Three Coulomb attractions of strengths 3, 4 and 4 between masses 2, 3 and 3

In the 3D continuum (ħ = 1), three particles with masses 2, 3 and 3 have
H = p₁²/4 + p₂²/6 + p₃²/6 − 3/r₁₂ − 4/r₁₃ − 4/r₂₃.
E is the bottom of the spectrum at zero total momentum, with no exchange symmetry imposed.

Final and intermediate bounds are rounded outwards (lower ones down, upper ones up), with their coefficients rounded in the safe direction and the minima after the result to the nearest. Gaps come from the printed bounds.

1. Pairs. If the momentum k is conjugate to a separation r, then ak² − g/r is a hydrogen atom, so at least −g²/(4a). A sum of such terms is at least the sum of their minima. If each particle splits its kinetic energy equally among its pairs, they get a = 5/24, 5/24, 1/6, and E ≥ −(9/(5/24) + 16/(5/24) + 16/(1/6))/4 = −54.

2. Pairs at zero total momentum. Each of these momenta is conjugate to its pair's separation, and is squared using p₁ + p₂ + p₃ = 0:
k₁₂ = 0.6p₁ − 0.4p₂, k₁₂² = 0.6p₁² + 0.4p₂² − 0.24p₃²
k₁₃ = 5p₁/8 − 3p₃/8, k₁₃² = 5p₁²/8 − 15p₂²/64 + 3p₃²/8
k₂₃ = 0.56p₂ − 0.44p₃, k₂₃² = −0.2464p₁² + 0.56p₂² + 0.44p₃²
The kinetic energy is at least 0.224k₁₂² + 0.286k₁₃² + 0.257k₂₃², term by term:
p₁²: 0.6·0.224 + (5/8)·0.286 − 0.2464·0.257 ≤ 1/4
p₂²: 0.4·0.224 − (15/64)·0.286 + 0.56·0.257 ≤ 1/6
p₃²: −0.24·0.224 + (3/8)·0.286 + 0.44·0.257 ≤ 1/6
So E ≥ −(9/0.224 + 16/0.286 + 16/0.257)/4 ≥ −39.60.

3. Local energy. The positive ψ = exp(−3.6r₁₂ − 4.8r₁₃ − 6r₂₃) cancels every 1/r, and by Barta's inequality E is at least the least value of
Hψ/ψ = −5.4 − 9.6 − 12 − 8.64·cos θ₁ − 7.2·cos θ₂ − 9.6·cos θ₃,
where θᵢ is the triangle's angle at i. With unit vectors eᵢ along the opposite sides, taken round the triangle, Σ wᵢ cos θᵢ = w₁w₂w₃(Σ 1/wᵢ² − |Σ eᵢ/wᵢ|²)/2. Dropping the square leaves (9.6·8.64/7.2 + 9.6·7.2/8.64 + 8.64·7.2/9.6)/2 = 13. So E ≥ −40.

4. A trial state. Any state's mean energy bounds E from above. Put r₁₂ = x + y, r₁₃ = x + z, r₂₃ = y + z, with volume r₁₂r₁₃r₂₃ dx dy dz. For the weight exp(−αx − βy − γz), let Π = αβγ. In units of 1/Π³, the overlap (the integral of 1) is 2(α + β + γ)(αβ + αγ + βγ) − 4Π, and the integral of 1/r₁₂ is 2α²β² + (α + β + γ)Π. By parts, ψ = e^(−F) has ⟨p²⟩ = ⟨∇²F⟩/2. Take ψ = exp(−3r₁₂/2 − 2r₁₃ − 5r₂₃/2).
ψ² has (α, β, γ) = (7, 8, 9), Π = 504 and overlap 2·24·191 − 4·504 = 7152. 1/r₁₂ gives 2·56² + 12096 = 18368, 1/r₁₃ gives 2·63² + 12096 = 20034 and 1/r₂₃ gives 2·72² + 12096 = 22464.
Then p₁² gives (3/2)·18368 + 2·20034 = 67620, p₂² gives (3/2)·18368 + (5/2)·22464 = 83712 and p₃² gives 2·20034 + (5/2)·22464 = 96228. The kinetic energy is (1/4)·67620 + (1/6)·83712 + (1/6)·96228 = 46895 and the net attraction is 3·18368 + 4·20034 + 4·22464 = 225096.
Multiplying the exponents by λ gives ⟨H⟩ ≤ 6.5570λ² − 31.473λ. At λ ≈ 2.400, E ≤ −31.473²/(4·6.5570) ≤ −37.76.

Result: −39.60 ≤ E ≤ −37.76. Relative to the trial state's total binding, 37.76, the gaps are 43.0% (equal shares), 4.9% (tuned shares) and 5.9% (local energy). A large basis gives −37.81 (uncertified), 1.79 above the lower bound and 0.05 below the upper.

In the trial state at λ = 2.400, ⟨p₁²⟩ ≈ 54.459, ⟨p₂²⟩ ≈ 67.419 and ⟨p₃²⟩ ≈ 77.499. The pair terms of step 2 then average:
12: 0.224·41.043 − 3·6.1638 ≈ −9.30, against the minimum −10.04
13: 0.286·47.298 − 4·6.7228 ≈ −13.36, against the minimum −13.99
23: 0.257·58.436 − 4·7.5383 ≈ −15.14, against the minimum −15.56

Second case. Three particles with masses 2, 3 and 3 have
H = p₁²/4 + p₂²/6 + p₃²/6 − 3/r₁₂ − 6/r₁₃ − 1/r₂₃.

1. Pairs. If each particle splits its kinetic energy equally among its pairs, they get a = 5/24, 5/24, 1/6, and E ≥ −(9/(5/24) + 36/(5/24) + 1/(1/6))/4 = −55.5.

2. Pairs at zero total momentum.
k₁₂ = p₁/4 − 3p₂/4, k₁₂² = p₁²/4 + 3p₂²/4 − 3p₃²/16
k₁₃ = p₁/2 − p₃/2, k₁₃² = p₁²/2 − p₂²/4 + p₃²/2
k₂₃ = 0.8p₂ − p₃/5, k₂₃² = −0.16p₁² + 0.8p₂² + p₃²/5
The kinetic energy is at least 11k₁₂²/42 + 25k₁₃²/63 + 25k₂₃²/288, term by term:
p₁²: (1/4)(11/42) + (1/2)(25/63) − 0.16·(25/288) = 1/4
p₂²: (3/4)(11/42) − (1/4)(25/63) + 0.8·(25/288) = 1/6
p₃²: −(3/16)(11/42) + (1/2)(25/63) + 0.2·(25/288) = 1/6
So E ≥ −(9/(11/42) + 36/(25/63) + 1/(25/288))/4 = −18783/550 ≥ −34.16.

3. Local energy. The positive ψ = exp(−3.6r₁₂ − 7.2r₁₃ − 3r₂₃/2) cancels every 1/r, and by Barta's inequality E is at least the least value of
Hψ/ψ = −5.4 − 21.6 − 3/4 − 12.96·cos θ₁ − 1.8·cos θ₂ − 3.6·cos θ₃,
where θᵢ is the triangle's angle at i. With unit vectors eᵢ along the opposite sides, taken round the triangle, Σ wᵢ cos θᵢ = w₁w₂w₃(Σ 1/wᵢ² − |Σ eᵢ/wᵢ|²)/2. Here that vector's length is at least 5/9 − 25/324 − 5/18 ≥ 0, so the cosine terms are largest on a line with particle 2 in the middle, where they give 12.96 + 3.6 − 1.8 = 14.76. So E ≥ −42.51.

4. A trial state. Take ψ = exp(−2r₁₂ − 9r₁₃/2 − 2r₂₃).
ψ² has (α, β, γ) = (13, 8, 13), Π = 1352 and overlap 2·34·377 − 4·1352 = 20228. 1/r₁₂ gives 2·104² + 45968 = 67600, 1/r₁₃ gives 2·169² + 45968 = 103090 and 1/r₂₃ gives 2·104² + 45968 = 67600.
Then p₁² gives 2·67600 + (9/2)·103090 = 599105, p₂² gives 2·67600 + 2·67600 = 270400 and p₃² gives (9/2)·103090 + 2·67600 = 599105. The kinetic energy is (1/4)·599105 + (1/6)·270400 + (1/6)·599105 = 1178775/4 and the net attraction is 3·67600 + 6·103090 + 67600 = 888940.
Multiplying the exponents by λ gives ⟨H⟩ ≤ 14.569λ² − 43.946λ. At λ ≈ 1.508, E ≤ −43.946²/(4·14.569) ≤ −33.13.

Result: −34.16 ≤ E ≤ −33.13. Relative to the trial state's total binding, 33.13, the gaps are 67.5% (equal shares), 3.1% (tuned shares) and 28.3% (local energy). A large basis gives −33.27 (uncertified).

In the trial state at λ = 1.508, ⟨p₁²⟩ ≈ 67.352, ⟨p₂²⟩ ≈ 30.399 and ⟨p₃²⟩ ≈ 67.352. The pair terms of step 2 then average:
12: (11/42)·27.009 − 3·5.0396 ≈ −8.05, against the minimum −8.59
13: (25/63)·59.752 − 6·7.6854 ≈ −22.40, against the minimum −22.68
23: (25/288)·27.013 − 5.0396 ≈ −2.69, against the minimum −2.88

Third case. Three particles with masses 2, 3 and 3 have
H = p₁²/4 + p₂²/6 + p₃²/6 − 3/r₁₂ − 6/r₁₃ − 4/r₂₃.

1. Pairs. If each particle splits its kinetic energy equally among its pairs, they get a = 5/24, 5/24, 1/6, and E ≥ −(9/(5/24) + 36/(5/24) + 16/(1/6))/4 = −78.

2. Pairs at zero total momentum.
k₁₂ = p₁/2 − p₂/2, k₁₂² = p₁²/2 + p₂²/2 − p₃²/4
k₁₃ = 0.6p₁ − 0.4p₃, k₁₃² = 0.6p₁² − 0.24p₂² + 0.4p₃²
k₂₃ = 2p₂/3 − p₃/3, k₂₃² = −2p₁²/9 + 2p₂²/3 + p₃²/3
The kinetic energy is at least 0.19k₁₂² + 0.343k₁₃² + 0.23k₂₃², term by term:
p₁²: (1/2)·0.19 + 0.6·0.343 − (2/9)·0.23 ≤ 1/4
p₂²: (1/2)·0.19 − 0.24·0.343 + (2/3)·0.23 ≤ 1/6
p₃²: −(1/4)·0.19 + 0.4·0.343 + (1/3)·0.23 ≤ 1/6
So E ≥ −(9/0.19 + 36/0.343 + 16/0.23)/4 ≥ −55.48.

3. Local energy. The positive ψ = exp(−3.6r₁₂ − 7.2r₁₃ − 6r₂₃) cancels every 1/r, and by Barta's inequality E is at least the least value of
Hψ/ψ = −5.4 − 21.6 − 12 − 12.96·cos θ₁ − 7.2·cos θ₂ − 14.4·cos θ₃,
where θᵢ is the triangle's angle at i. Dropping the square leaves (14.4·12.96/7.2 + 14.4·7.2/12.96 + 12.96·7.2/14.4)/2 = 20.2. So E ≥ −59.2.

4. A trial state. Take ψ = exp(−r₁₂ − 3r₁₃/2 − 3r₂₃/2).
ψ² has (α, β, γ) = (5, 5, 6), Π = 150 and overlap 2·16·85 − 4·150 = 2120. 1/r₁₂ gives 2·25² + 2400 = 3650, 1/r₁₃ gives 2·30² + 2400 = 4200 and 1/r₂₃ gives 2·30² + 2400 = 4200.
Then p₁² gives 3650 + (3/2)·4200 = 9950, p₂² gives 3650 + (3/2)·4200 = 9950 and p₃² gives (3/2)·4200 + (3/2)·4200 = 12600. The kinetic energy is (1/4)·9950 + (1/6)·9950 + (1/6)·12600 = 37475/6 and the net attraction is 3·3650 + 6·4200 + 4·4200 = 52950.
Multiplying the exponents by λ gives ⟨H⟩ ≤ 2.9462λ² − 24.976λ. At λ ≈ 4.239, E ≤ −24.976²/(4·2.9462) ≤ −52.93.

Result: −55.48 ≤ E ≤ −52.93. Relative to the trial state's total binding, 52.93, the gaps are 47.4% (equal shares), 4.8% (tuned shares) and 11.8% (local energy). A large basis gives −53.04 (uncertified).

Since ⟨k²⟩ ≥ ⟨1/r⟩², step 2 also shows that the true ground state has Σ a(⟨1/r⟩ − g/(2a))² ≤ 55.48 − 52.93 = 2.55. Hence
⟨1/r₁₂⟩ lies within √(2.55/0.19) of 3/(2·0.19), so between 4.23 and 11.56; the trial state has 7.30.
⟨1/r₁₃⟩ lies within √(2.55/0.343) of 6/(2·0.343), so between 6.01 and 11.48; the trial state has 8.40.
⟨1/r₂₃⟩ lies within √(2.55/0.23) of 4/(2·0.23), so between 5.36 and 12.03; the trial state has 8.40.